Quantum Max Cut on a graph with 7 vertices and 10 edges

On 7 qubits, hᵢⱼ = (1 − SWAPᵢⱼ)/2 projects on a singlet. Bound the top eigenvalue λ of Σ hᵢⱼ over the 10 edges 1–2, 1–4, 2–3, 2–4, 2–6, 3–4, 4–5, 5–6, 5–7, 6–7.

Bounds are rounded outwards (lower ones down, upper ones up). Percentages come from the printed bounds, and the share of λ that the matching achieves is rounded down.

Any state's score bounds λ from below. A maximum cut, {1,3,5,6} | {2,4,7}, misses 2–4, 5–6, and scores 8/2 as a product state. Singlets on the matching 2–6, 3–4, 5–7 leave 1/4 on the other edges, and score 3 + 7/4 = 4.75.

From above, a star of d edges has Σh ≤ (d+1)/2, so the positive parts of 2⟨h⟩ − 1 form a fractional matching. Its dual, yᵢ + yⱼ ≥ 1 with y = 1 on {2,4} and 1/2 on {5,6,7} (0 elsewhere), gives λ ≤ (10 + 3.5)/2 = 6.75.

Squares of Hermitian operators are nonnegative, and expand by h² = h and {hᵢⱼ, hᵢₖ} = (hᵢⱼ + hᵢₖ − hⱼₖ)/2. Images are under the 4 symmetries generated by (2 4)(5 6) and (1 3).
  (4 − 2(h₁₂ + h₂₃ + h₂₆) − h₂₄)² = 16 − 7(h₁₂ + h₂₃ + h₂₆) − 4h₂₄ − 2(h₁₃ + h₁₆ + h₃₆) − (h₁₄ + h₃₄ + h₄₆), weight 2, 2 images
  (9 − 4(h₁₂ + h₂₃) − 2h₂₄ − 5h₂₆)² = 81 − 34(h₁₂ + h₂₃) − 19h₂₄ − 40h₂₆ − 8h₁₃ − 4(h₁₄ + h₃₄) − 10(h₁₆ + h₃₆) − 5h₄₆, weight 1, 2 images
  (3 − 2(h₅₆ + h₅₇ + h₆₇))² = 9 − 6(h₅₆ + h₅₇ + h₆₇), weight 9
The weighted sum is ≥ 0, with constant 2×2×16 + 2×81 + 9×9 = 307. Dropping non-edges, each coefficient of −h should reach 54:
  1–2, 1–4, 2–3, 3–4: 2×7 + 2×1 + 34 + 4 = 54
  2–4: 2×2×4 + 2×19 = 54
  2–6, 4–5: 2×7 + 40 = 54
  5–6: 9×6 = 54
  5–7, 6–7: 9×6 = 54
So λ ≤ 307/54 < 5.6852.

Diagonalization certifies 5.45981 ≤ λ ≤ 5.45982. Measured from the lower end, the stars are 24% off and these squares 4.1%. At level k of a hierarchy, a semidefinite program finds the best sum of squares of degree-k polynomials in Paulis or swaps:
  Pauli level 1 (10 moments): λ ≤ 7.2454, 33% off
  swap level 1 (47 moments): λ ≤ 5.5103, 0.92% off
  Pauli level 2 (47 moments): λ ≤ 5.4728, 0.24% off
  swap level 2 (81 moments, 0.5 s): λ ≤ 5.45982, <0.001% off

Uncertified ⟨h⟩ at swap level 1 (in brackets, the top eigenstate), for one edge of each symmetry class: 0.62 (0.62) on 1–2, 0.15 (0.12) on 2–4, 0.70 (0.69) on 2–6, 0.17 (0.12) on 5–6, 0.66 (0.67) on 5–7.

Total spin 7/2 scores 0. For each lower total spin S, the top eigenvalue, and its bound from swap level 1 with ⟨hS²⟩ = S(S+1)⟨h⟩ imposed:
  S = 5/2, irrep [6,1], dimension 7 − 1 = 6: x/2 ≈ 2.809, where x² − 9x + 19 = 0; bound 2.810
  S = 3/2, irrep [5,2], dimension 21 − 7 = 14: 4.714; bound 4.765
  S = 1/2, irrep [4,3], dimension 35 − 21 = 14: 5.460; bound 5.506
Only S = 1/2 has a bound reaching λ.

By the printed squares alone, the matching achieves 4.75/5.6852 ≥ 83.5% of λ.